Ising model on the square-hexagon-dodecagon lattice, with J₁, J₁′, J₂, J₃ and h

The infinite square-hexagon-dodecagon lattice has sites (1,−4), (3,−4), (4,−3), (4,−1), (−4,1), (3,1), (4,2), (−4,3), (1,3), (−3,4), (−1,4), (2,4), repeated with periods (5,5) and (−5,10), with metric R² = x² + xy + y². Each site has a spin σ = ±1, and H = Σ J σᵢσⱼ − Σ h σᵢ, counting each pair once, with couplings labelled by symmetry class.

class | R² | example | pairs per site
1 | 3 | (3,1) to (4,2) | 1/2
1′ | 3 | (4,−1) to (3,1) | 1/2
2 | 4 | (3,1) to (1,3) | 1/2
3 | 7 | (4,2) to (1,3) | 1/2

Bound the ground-state energy per site, E₀, for (J₁, J₁′, J₂, J₃, h) = (5, −2, 2, 1, 7), (20, −19, 21, 3, 19), (4, −3, 1, 1, 2) and (−5, −1, 2, 2, 3).

With spatial averages M = ⟨σ⟩ and C = ⟨σᵢσⱼ⟩, the energy per site is E = (1/2)J₁C₁ + (1/2)J₁′C₁′ + (1/2)J₂C₂ + (1/2)J₃C₃ − hM. An inequality that holds in every state of a small cluster can be averaged over all the cluster's symmetry images. That makes it a linear constraint on these moments in any configuration, periodic or not. Below, a, b, c, … are the values on a cluster's sites, in order, and brackets give the classes of their pairs. Each step adds a constraint that the last optimum violates, and minimizes E again. The steps were picked from a wider search, with the final certificate known.

For (5, −2, 2, 1, 7), E = −7M + (5/2)C₁ − C₁′ + C₂ + (1/2)C₃. Term by term, E ≥ −12 at the moments (M, C₁, C₁′, C₂, C₃) = (1, −1, 1, −1, −1).
On the pair a (3,1), b (4,2) [in class 1], L₁ = ⟨(1−a)(1−b)⟩ = 1 − 2M + C₁ ≥ 0. It was −2 at the last optimum; now linear programming gives E ≥ −7 at (1, 1, 1, −1, −1).
On (3,1), (1,3) [in class 2], L₂ = ⟨(1−a)(1−b)⟩ = 1 − 2M + C₂ ≥ 0. It was −2; now E ≥ −5 at (1, 1, 1, 1, −1).
On (4,2), (1,3) [in class 3], L₃ = ⟨(1−a)(1−b)⟩ = 1 − 2M + C₃ ≥ 0. It was −2, but (0, −1, 1, −1, −1) still reaches −5.
On the right triangle a (3,1), b (4,2), c (1,3) [ab in class 1; ac in 2; bc in 3], ⟨(a+b+c)²⟩ = 3 + 2C₁ + 2C₂ + 2C₃ ≥ 1, as the sum is odd, so L₄ = 1 + C₁ + C₂ + C₃ ≥ 0. It was −2; now E ≥ −14/3 at (1/3, −1/3, 1, −1/3, −1/3).
On the rectangle a (3,1), b (4,2), c (1,3), d (2,4) [ab, cd in 1; ac, bd in 2; ad, bc in 3], ⟨(a+b+c+d−1)²⟩ = 5 − 8M + 4C₁ + 4C₂ + 4C₃ ≥ 1, so L₅ = 1 − 2M + C₁ + C₂ + C₃ ≥ 0. It was −2/3; now E ≥ −9/2 at (1/2, 0, 1, 0, 0).
The certificate is E + 9/2 = (9/4)L₁ + (3/4)L₂ + (1/4)L₃ + (1/4)L₅ + (1 − C₁′), in which no term is negative. From above, a search of periodic cells suggests σ = −1 only at (1,−7), (2,−6), (−11,2), (2,4), (1,6), (1,11), with periods (5,5), (15,−15) (24-site cell). Per cell 6 of 12, 0 of 12, 6 of 12 and 6 of 12 pairs are antiparallel, which matches the optimum, so E₀ = −9/2.
Relative to the ordering energy (a uniformly random configuration’s energy minus this one’s), 9/2, the gap went 167%, 56%, 11%, 11%, 3.7%, 0, and dropping one constraint reopens it to 100% (L₁), 33% (L₂), 11% (L₃) or 3.7% (L₅). As C₃ = −(1/2)L₁ − (1/2)L₂ + (1/2)L₃ + (1/2)L₅, any configuration within ε of E₀ has −(2/3)ε ≤ C₃ ≤ 2ε.

For (20, −19, 21, 3, 19), E = −19M + 10C₁ − (19/2)C₁′ + (21/2)C₂ + (3/2)C₃. With L₁ to L₅, E ≥ −57/2 at (0, −1, 1, −1, 1).
On the regular hexagon a (3,1), b (4,−1), c (6,−2), d (7,−1), e (6,1), f (4,2) [bc, de, fa in 1; ab, cd, ef in 1′], one of a = b, b ≠ c, c = d, d ≠ e, e = f, f ≠ a must fail. Their failure rates obey 3(1 − C₁′)/2 + 3(1 + C₁)/2 ≥ 1, or L₆ = 4 + 3C₁ − 3C₁′ ≥ 0. It was −2; now E ≥ −137/6 at (0, −1/3, 1, −1, 1/3).
The certificate is E + 137/6 = 8L₂ + (3/2)L₅ + (17/6)L₆ + (1 − C₁′) + (1 + C₂). Take σ = −1 only where x − y ≡ 2, 5, 10, 13, 22, 23 mod 30 (24-site cell). Per cell 8 of 12, 0 of 12, 12 of 12 and 4 of 12 pairs are antiparallel, which matches the optimum, so E₀ = −137/6.
Relative to the ordering energy, 137/6, the gap went 25%, 0, and dropping one constraint reopens it to 23% (L₂), 1.5% (L₅) or 25% (L₆). For general couplings the multipliers are (h − J₃)/2 on L₂, J₃/2 on L₅, (J₁ − J₃)/6 on L₆, (J₃ − J₁ − J₁′)/2 on (1 − C₁′) and (J₂ − h)/2 on (1 + C₂). Varying h alone, the proof holds for 3 ≤ h ≤ 21.

For (4, −3, 1, 1, 2), E = −2M + 2C₁ − (3/2)C₁′ + (1/2)C₂ + (1/2)C₃. With L₁ to L₆, E ≥ −17/6 at (1/3, −1/3, 1, −1/3, 1/3).
The certificate is E + 17/6 = (1/2)L₁ + (1/2)L₅ + (1/3)L₆ + (1/2)(1 − C₁′). Take σ = −1 only at (−3,4), (2,4), (1,6), (1,8), with periods (5,5), (−5,10) (12-site cell). Per cell 4 of 6, 0 of 6, 2 of 6 and 4 of 6 pairs are antiparallel, and the moments are (1/3, −1/3, 1, 1/3, −1/3), so E₀ = −17/6.
Relative to the ordering energy, 17/6, dropping one constraint reopens the gap to 24% (L₁), 12% (L₅) or 24% (L₆).

For (−5, −1, 2, 2, 3), E = −3M − (5/2)C₁ − (1/2)C₁′ + C₂ + C₃. With L₁ to L₆, E ≥ −5 at (0, 1, 1, −1, −1).
The certificate is E + 5 = L₂ + (1/2)L₃ + (5/2)(1 − C₁) + (1/2)(1 − C₁′) + (1/2)(1 + C₃). Take σ = −1 only where x − y ≡ 1 mod 3 (12-site cell). Per cell 0 of 6, 0 of 6, 6 of 6 and 6 of 6 pairs are antiparallel, which matches the optimum, so E₀ = −5.
Relative to the ordering energy, 5, dropping one constraint reopens the gap to 20% (L₂) or 20% (L₃). For general couplings the multipliers are J₂/2 on L₂, (h − J₂)/2 on L₃, −J₁/2 on (1 − C₁), −J₁′/2 on (1 − C₁′) and (J₂ + J₃ − h)/2 on (1 + C₃). Varying h alone, the proof holds for 2 ≤ h ≤ 4. Above 4 the structure is beaten by σ = +1 everywhere, with moments (1, 1, 1, 1, 1).

The searches whose results were kept took 0.3 s.